Do 6dπ and 6fδ cross in AlH¹³⁺?

An electron in ℝ³ has H = −½Δ − 13/r_A − 1/r_B in atomic units, with A and B fixed R apart. In ξ = (r_A+r_B)/R and η = (r_B−r_A)/R, the level 6dπ has axial angular momentum m = 1, 3 nodes in ξ and one node in η, and 6fδ has m = 2, 2 nodes in ξ and one node in η (the names are those of the united atom). Are their energies E(R) ever equal?

Bounds are rounded outwards (lower ones down, upper ones up). The column "apart by at least" and the percentage come from the printed bounds.

6dπ starts from charge 14's 6d as −49/18 − 0.1123R². 5pπ and 6dπ never cross, so at large R they end at −169/50 (n = 5 on A) and −169/72 (n = 6 on A), 6dπ with parabolic numbers n₁ = 3, n₂ = 1. There it is about −169/72 − 1/R + 18/(13R²).
6fδ starts from charge 14's 6f as −49/18. 5dδ and 6fδ never cross, so at large R they end at −169/50 (n = 5 on A) and −169/72 (n = 6 on A), 6fδ with parabolic numbers n₁ = 2, n₂ = 1. There it is about −169/72 − 1/R + 9/(13R²).
These series put 6dπ lower at small R and 6fδ lower at large R.

With E = −2p²/R², 2r_Ar_B(H−E) is the sum of X = −∂(ξ²−1)∂ + m²/(ξ²−1) + p²(ξ²−1) − 14Rξ on ξ > 1 and Y = −∂(1−η²)∂ + m²/(1−η²) + p²(1−η²) − 12Rη on |η| < 1. 6dπ pairs X's fourth eigenvalue α with Y's second β, and 6fδ the third with the second. As α + β grows with p and vanishes at the level, a level is above a trial energy exactly when its α + β > 0 there. On Laguerre and Legendre series, X and Y are diagonal plus a sum of squares. Dropping the squares beyond a cut gives exact floors under α and β, and zeroing the coefficients beyond it gives ceilings.
At R = 0.4 and p = 0.4667, 6dπ has α ≤ −6.297 and β ≤ 6.287, so α + β ≤ −0.01; 6fδ has α ≥ −12.12 and β ≥ 12.13, so α + β ≥ 0.01. So 6dπ < −2(0.4667/0.4)² < 6fδ.
At R = 0.6 and p = 0.699, 6dπ has α ≥ −6.45 and β ≥ 6.46, so α + β ≥ 0.01; 6fδ has α ≤ −12.286 and β ≤ 12.271, so α + β ≤ −0.015. So 6fδ < −2(0.699/0.6)² < 6dπ.
Hence they cross between 0.4 and 0.6. At 0.6, cuts at N Laguerre and L Legendre terms give:
N | L | 6fδ | 6dπ | apart by at least | time
6 | 3 | [−3.27, −2.70] | [−3.94, −2.68] | overlap | 7 ms
7 | 3 | [−3.04, −2.70] | [−3.60, −2.68] | overlap | 7 ms
8 | 5 | [−2.76, −2.71] | [−3.20, −2.71] | overlap | 7 ms
10 | 5 | [−2.717, −2.716] | [−2.802, −2.712] | overlap | 8 ms
12 | 5 | [−2.71649, −2.71626] | [−2.71307, −2.71210] | 0.00319 | 9 ms
12 | 7 | [−2.71627, −2.71626] | [−2.71215, −2.71214] | 0.00411 | 9 ms

Bisecting [0.4, 0.6], with cuts that enclose each level to 1/30 of their difference before rounding:
R | 6dπ | 6fδ | lower | N, L (each the larger of the two levels')
0.5 | [−2.71951, −2.71949] | [−2.71899, −2.71898] | 6dπ | 13, 6
0.55 | [−2.7161, −2.7160] | [−2.7178, −2.7177] | 6fδ | 12, 6
0.52 | [−2.71820, −2.71819] | [−2.71852, −2.71851] | 6fδ | 12, 6
0.51 | [−2.718857, −2.718856] | [−2.718757, −2.718756] | 6dπ | 13, 7
0.515 | [−2.71853, −2.71852] | [−2.71864, −2.71863] | 6fδ | 12, 7
0.512 | [−2.718726, −2.718725] | [−2.718710, −2.718709] | 6dπ | 13, 7
0.514 | [−2.718594, −2.718593] | [−2.718664, −2.718662] | 6fδ | 12, 7
0.513 | [−2.718660, −2.718659] | [−2.718686, −2.718685] | 6fδ | 12, 7
A crossing lies in [0.512, 0.513], a range of 0.20%. The product RE falls as R grows, by the virial theorem, so the energy there is between 0.513×(−2.7187)/0.512 ≥ −2.725 and 0.512×(−2.7187)/0.513 ≤ −2.713, using long cuts for 6dπ's floor at 0.513 and its ceiling at 0.512.

There, uncertified, 6dπ has kinetic energy 2.685, ⟨ξ⟩ = 4.87 and ⟨η⟩ = 0.01 in its eigenfunctions of X and Y, and 6fδ has 2.707, 6.16 and 0.02, so the slopes differ by 0.022/0.512 ≈ 0.043.

Since RE falls, on a stretch [x, y] the difference 6dπ − 6fδ is at least (y × 6dπ's floor at y − x × 6fδ's ceiling at x)/y:
on [1.1901, 1.2], (1.1901×2.683 − 1.2×2.657)/1.2 ≥ 0.00386;
on [1.1803, 1.1901], (1.1803×2.684 − 1.1901×2.657)/1.1901 ≥ 0.00489;
on [1.1707, 1.1803], (1.1707×2.685 − 1.1803×2.658)/1.1803 ≥ 0.00516;
on [1.1612, 1.1707], (1.1612×2.685 − 1.1707×2.659)/1.1707 ≥ 0.00421;
on [1.1519, 1.1612], (1.1519×2.686 − 1.1612×2.66)/1.1612 ≥ 0.00448;
on [1.1427, 1.1519], (1.1427×2.686 − 1.1519×2.661)/1.1519 ≥ 0.00354;
on [1.1337, 1.1427], (1.1337×2.687 − 1.1427×2.662)/1.1427 ≥ 0.00383;
on [0.6, 0.60026], (0.6×2.7162 − 0.60026×2.7122)/0.60026 ≥ 0.00282.
With 181 more such stretches, not shown, that excludes a crossing from 0.6 to 1.2.